Building the Kantorovich potential of three electrons on 8 sites of a face-centred cubic lattice

A finite lattice model has three electrons, at most one per site. With coordinates in units of 1/√2, the sites are A (0,0,0), B (0,1,1), C (2,3,1), D (1,4,1), E (1,1,2), F (2,2,2), G (2,4,2), H (4,3,3). The softened Coulomb pair energy 120/√(r² + 2) is rounded to w = 69, 60, 54, 49, 45, 42, 40, 36, 32, 28 at squared distances r² = 1, 2, 3, 4, 5, 6, 7, 9, 12, 17. The mean occupations are ρ = A 0.2, B 0.2, C 0.4, D 0.3, E 0.3, F 0.4, G 0.5, H 0.7. A plan is a mixture of configurations (lists of occupied sites) with these means, and V is the least mean repulsion of any plan. No quantum state with these occupations has less.

The pair energies are
   B  C  D  E  F  G  H
A 69 40 36 54 42 32 28
B    49 45 69 54 40 32
C       69 54 69 69 49
D          45 54 69 40
E             69 45 40
F                60 54
G                   54

Given any potential u on the sites, call a configuration's repulsion minus its sum of u its net energy. If c is the lowest of the 56 net energies, averaging gives V ≥ c + Σ u_i ρ_i. Start from the Fermi–Amaldi potential, 2/3 of Σ_{j≠i} w_ij ρ_j, rounded: u = A 73, B 88, C 101, D 94, E 92, F 101, G 92, H 69. The lowest is ADF, with c = 132 − 73 − 94 − 101 = −136, so V ≥ −136 + 263.1 = 127.1.

If every lowest configuration has at most k electrons in a set S, but ρ(S) > k, raising u on S by δ gains δ(ρ(S) − k), until a fuller configuration ties. Each step scans many sets for an S with a large gain. It lists the configurations that are lowest, then one that ties with them soonest and its present net energy. A site written twice counts double, and is raised by 2δ.
1. S = CDFGH has ρ = 2.3 but gets 2 from ADF. DFH has 3 there, at 148 − 94 − 101 − 69 = −116, so δ = 20. Now u = (73, 88, 121, 114, 92, 121, 112, 89), c = −176, V ≥ 133.1.
2. S = CEGH has ρ = 1.9 but gets at most 1 from ADF, DFH. DEH has 2 there, at 125 − 114 − 92 − 89 = −170, so δ = 6. Now u = (73, 88, 127, 114, 98, 121, 118, 95), c = −182, V ≥ 138.5.
3. S = G has ρ = 0.5 but gets none from DEH, DFH. AFG has 1 there, at 134 − 73 − 121 − 118 = −178, so δ = 4. Now u = (73, 88, 127, 114, 98, 121, 122, 95), c = −182, V ≥ 140.5.
4. S = BCEFGH has ρ = 2.5 but gets 2 from AFG, DEH, DFH. BCH has 3 there, at 130 − 88 − 127 − 95 = −180, so δ = 2. Now u = (73, 90, 129, 114, 100, 123, 124, 97), c = −186, V ≥ 141.5.
5. S = CEFGH has ρ = 2.3 but gets 2 from AFG, BCH, DEH, DFH. CEG has 3 there, at 168 − 129 − 100 − 124 = −185, so δ = 1. Now u = (73, 90, 130, 114, 101, 124, 125, 98), c = −188, V ≥ 141.8.
6. S = GH has ρ = 1.2 but gets 1 from AFG, BCH, CEG, DEH, DFH. BGH has 2 there, at 126 − 90 − 125 − 98 = −187, so δ = 1. Now u = (73, 90, 130, 114, 101, 124, 126, 99), c = −189, V ≥ 142.
7. S = ACDGH has ρ = 2.1 but gets 2 from AFG, BCH, BGH, CEG, DEH, DFH. ACG has 3 there, at 141 − 73 − 130 − 126 = −188, so δ = 1. Now u = (74, 90, 131, 115, 101, 124, 127, 100), c = −191, V ≥ 142.1.
8. S = ACEFGHH has ρ = 3.2 but gets 3 from ACG, AFG, BCH, BGH, CEG, DEH, DFH. CEH has 4 there, at 143 − 131 − 101 − 100 = −189, so δ = 2. Now u = (76, 90, 133, 115, 103, 126, 129, 104), c = −197, V ≥ 142.5.

The lowest configurations can now be mixed into ρ, and such a plan attains the bound:
probability | configuration | repulsion | sum of u
0.3 | DFH | 54 + 40 + 54 = 148 | 345
0.2 | BGH | 40 + 32 + 54 = 126 | 323
0.2 | CEH | 54 + 49 + 40 = 143 | 340
0.1 | ACG | 40 + 32 + 69 = 141 | 338
0.1 | AFG | 42 + 32 + 60 = 134 | 331
0.1 | CEG | 54 + 69 + 45 = 168 | 365
Hence V = 0.3·148 + 0.2·126 + 0.2·143 + 0.1·141 + 0.1·134 + 0.1·168 = 142.5, which is 54.95 below the mean field, Σ_{i<j} w_ij ρ_i ρ_j = 197.45. Relative to that 54.95, the gap was 28% initially, 7.3% after step 2, 1.8% after step 4, 0.91% after step 6 and 0.73% after step 7.

Other starting points would have given:
trial potential | u, rounded | lowest | V ≥ | gap
zero | 0, 0, 0, 0, 0, 0, 0, 0 | ADH | 104 | 70%
the Hartree potential Σ_{j≠i} w_ij ρ_j | 109, 132, 151, 141, 138, 152, 138, 104 | BDF | 122.9 | 36%
the potential of ρ less the one unit of charge nearest the site (its own first) | 67, 81, 110, 93, 91, 110, 104, 88 | BCH | 137.4 | 9.3%